The double occupancy of C5 in arsabenzene from energy bounds alone

Arsabenzene, C₅H₅As, is the planar ring As–CH–CH–CH–CH–CH, numbered 1 to 6 in that order. The ring atoms lie on a circle in the yz plane, with z pointing from its centre to As1 and numbers increasing from +z towards +y, and outside bonds are radial. Its bonds, and their symmetric copies, are As1–C2 = 1.86, C2–C3 = 1.40, C3–C4 = 1.40 and C–H = 1.09 Å. Ĥ is the Coulomb Hamiltonian of 6 π electrons (62 more are frozen) in 6 orbitals: π₁² π₂² π₃² of Hartree–Fock (RHF) in cc-pVDZ, and the 3 virtual π combinations closest to the STO-3G space. Its rounded integrals define a finite-basis problem, not the continuum one. Energies are in mEh, with totals counted from E(RHF) = −2426.394 Eh. The Fock levels are π₁ −483 (25% on C4), π₂ −356 (27% each on C2 and C6), π₃ −303 (43% on As1), π₄ 138 (44% on As1), π₅ 225 (27% each on C3 and C5) and π₆ 410 (28% on C4). Percentages are uncertified weights of orbitals on atoms and, below, of vectors in excitations i → a of the RHF determinant (only the largest are listed).

ψ is the lowest of 95 ¹A₁ states (in C₂v), and A is the double occupancy of C5, n↑n↓ in its atomic π orbital, averaged over its C₂v images. Operators are projected on these states. Atomic orbitals are the valence STO-3G functions, projected on the active orbitals and Löwdin-orthogonalized. Enclose ⟨A⟩ in ψ from the concavity of the lowest energy of Ĥ + λA, using a sharp floor under the second level and these trial states, found anew at each λ in fixed orbitals: Ritz vectors in the Hartree–Fock determinant's Krylov spaces. Bounds are rounded outwards. Widths are taken from the printed bounds; other table entries, intermediate steps and diagnostics use unrounded values.

As exceptions, the worked example's bounds on ⟨A⟩, its δ, each λ* and ratios quoted in the text come from the printed numbers. The Ritz bound U is rounded up, and Temple's L down.

The RHF value is 0.229. A's spectrum lies between A₋ = 0 and A₊ = 1. With ψ as a trial state, the lowest ¹A₁ level of Ĥ + λ(A − 0.23) obeys E₀(λ) ≤ E₀(0) + λ(⟨A⟩ − 0.23). So ⟨A⟩ is enclosed by a Ritz bound U ≥ E₀(0) and Temple's L = E − σ²/(β − E) ≤ E₀(±λ), where E and σ are a trial state's mean energy and spread. β is the second level (at λ = 0, 53% π₃ → π₄) rounded down, and is proved by an untimed Cholesky factorization after lifting the lowest state. λ is in mEh.

Krylov 6 (6 functions) has U = −65.7777. At λ = 20, L = −67.07842 − 3.4796²/(226 + 67.07842) ≈ −67.1198, so ⟨A⟩ ≥ 0.23 + (−67.1198 + 65.7777)/20 ≈ 0.1628. At λ = −20, L = −64.57243 − 3.3140²/(230 + 64.57243) ≈ −64.6098, so ⟨A⟩ ≤ 0.23 + (−65.7777 + 64.6098)/20 ≈ 0.1717.
λ | E | σ | β | L | ⟨A⟩
−100 | −60.7752 | 3.09 | 235 | −60.8074 | ≤ 0.1803
−50 | −62.9507 | 3.21 | 232 | −62.9857 | ≤ 0.1742
−20 | −64.5724 | 3.31 | 230 | −64.6098 | ≤ 0.1717
−10 | −65.1630 | 3.35 | 229 | −65.2012 | ≤ 0.1724
−5 | −65.4674 | 3.37 | 228 | −65.5062 | ≤ 0.1757
0 | −65.7778 | 3.39 | 228 | −65.8170 | –
5 | −66.0941 | 3.41 | 227 | −66.1340 | ≥ 0.1587
10 | −66.4164 | 3.44 | 227 | −66.4567 | ≥ 0.1621
20 | −67.0784 | 3.48 | 226 | −67.1198 | ≥ 0.1628
50 | −69.2008 | 3.62 | 222 | −69.2459 | ≥ 0.1606
100 | −73.1688 | 3.90 | 216 | −73.2213 | ≥ 0.1555

Summed over excited states, the uncertified curvature −E₀″(0) is χ = 2×0.124²/406 (79% π₂ → π₅) + 2×0.0622²/443 (49% π₃² → π₄²) + 2×0.117²/588 (30% π₂² → π₅²) + 2×0.0796²/840 (16% π₁² → π₅²) + … ≈ 0.000238. If the uncertainty δ = U − L(0) = 0.0393 and χ stayed constant, ±λ would give a width of 2δ/λ + χλ, which is least, 0.0087, at λ* = √(0.0786/0.000238) ≈ 18. Of the actual 0.0089, rounding aside, about 55% comes from curvature, 29% from the errors of L and the rest from the error of U.

For each trial space, trying round λ in a range set by λ*, the excitation gap and A's spread, and with the width in units of 0.0621, the distance from RHF's 0.2294 to the uncertified true 0.1673:
trial | dimension | ms each | δ | λ* | best λ tried | lower | upper | width
RHF | 1 | <0.1 | 200 | 1300 | ±500 | A₋ | 0.7 | 11
Krylov 2 | 2 | <0.1 | 30 | 500 | ±500 | A₋ | 0.32 | 5.2
Krylov 4 | 4 | 0.1 | 1.9 | 130 | ±100 | 0.133 | 0.198 | 1.0
Krylov 6 | 6 | 0.2 | 0.039 | 18 | ±20 | 0.1628 | 0.1717 | 0.14
Krylov 8 | 8 | 0.3 | 0.0021 | 4.2 | ±5 | 0.1662 | 0.1684 | 0.035

From Krylov 6 to Krylov 8, δ shrinks 19-fold and the width 4.0-fold. The RHF value, 0.22938, is first excluded by Krylov 4, and Krylov 8 proves that correlation in this space lowers ⟨A⟩ by 0.0609 to 0.0632.